A sum of squares for the Ising model in a tilted field on an infinite chain

Each site has a spin ½ with Pauli matrices X, Y, Z, and a string is a product of these. H is the sum of h over all shifts of the site numbers. Enclose the ground-state energy per site, e₀, for
  (a) h = Z₁Z₂ − 5X₁ − Z₁
  (b) h = 4Z₁Z₂ − X₁ − 2Z₁

Bounds are rounded outwards (lower ones down, upper ones up). Unless stated otherwise, percentages come from the rounded numbers as printed.

(a) Giving each term its own lowest eigenvalue, e₀ ≥ −7. The aim is to write the energy as a constant plus squares A†A, whose means cannot be negative. H is unchanged by shifts. Average the ground state over them, and write ≃ between operators that then have equal means. In A†A, two strings with real coefficients leave a cross term only if they commute, and a relative factor i reverses that. Take
  A₁ = 6 − 6X₁ − Z₁Z₃
    A₁² = 73 − 72X₁ − 12Z₁Z₃
  A₂ = 2 + 7Z₁Z₂ − 2Z₁ − 7iZ₁Y₂ + Z₁Z₃
    A₂†A₂ = 107 + 28Z₁Z₂ − 8Z₁ + 4Z₁Z₃ − 28Z₂ − 98X₂ + 14Z₂Z₃ − 4Z₃ ≃ 107 + 42Z₁Z₂ − 40Z₁ + 4Z₁Z₃ − 98X₁
Let W = A₁² + 3A₂†A₂, and compare it with the energy term by term:
operator | coefficient in W | in 120h
Z₁Z₂ | 3·42 = 126 | 120
X₁ | −72 + 3·(−98) = −366 | −600
Z₁ | 3·(−40) = −120 | −120
Z₁Z₃ | −12 + 3·4 = 0 | 0
1 | 73 + 3·107 = 394 | 0
So 120h ≃ W − 394 − 6Z₁Z₂ − 234X₁. As ⟨W⟩ ≥ 0 and no string's mean exceeds 1 in size, e₀ ≥ (−394 − 6 − 234)/120 = −317/60 ≥ −5.2834.

For an upper bound, take the state (unnormalized, with Z = 1 on ↑), repeated every two sites:
  4|↑↑⟩ + 4|↑↓⟩ + 4|↓↑⟩ + 3|↓↓⟩ on sites 1 and 2, with ⟨X₁⟩ = ⟨X₂⟩ = 56/57, ⟨Z₁⟩ = ⟨Z₂⟩ = 7/57, ⟨Z₁Z₂⟩ = −7/57
A term's mean is the product of its parts' means in the blocks. The terms of h and of its shift by 1 give e₀ ≤ [−7/57 − 5·(56/57) − 7/57 + (7/57)·(7/57) − 5·(56/57) − 7/57]/2 ≤ −5.0889.

Hence −5.2834 ≤ e₀ ≤ −5.0889, a gap of 3.8% of the trial energy's depth below the spectrum's mean (at 0). A ring of 12 sites gives −5.119 (uncertified). Of the unrounded lower bound's slack in that ring, in shares rounded to add up, the squares in turn hold 10%, 35%, and the leftover terms 55%.

(b) Term by term, e₀ ≥ −7. Average as before. Take
  A₁ = 10 + 10Z₁Z₂ − Z₁ − 6X₂ − 2Z₂ + 3iZ₁Y₂
    A₁†A₁ = 250 + 240Z₁Z₂ − 60Z₁ − 60X₂ − 60Z₂ ≃ 250 + 240Z₁Z₂ − 120Z₁ − 60X₁
Let W = A₁†A₁:
operator | in W | in 60h
Z₁Z₂ | 240 | 240
X₁ | −60 | −60
Z₁ | −120 | −120
1 | 250 | 0
So 60h ≃ W − 250. As ⟨W⟩ ≥ 0, e₀ ≥ −25/6 ≥ −4.1667.

For an upper bound, take the state, repeated every two sites:
  |↑↑⟩ + 7|↓↑⟩ on sites 1 and 2, with ⟨X₁⟩ = 7/25, ⟨Z₁⟩ = ⟨Z₁Z₂⟩ = −24/25, ⟨X₂⟩ = 0, ⟨Z₂⟩ = 1
The terms of h and of its shift by 1 give e₀ ≤ [4·(−24/25) − 7/25 − 2·(−24/25) + 4·(−24/25) − 2]/2 = −4.02.

Hence −4.1667 ≤ e₀ ≤ −4.02, a gap of 3.6% of the trial energy's depth below the spectrum's mean (at 0). A ring of 12 sites gives −4.067.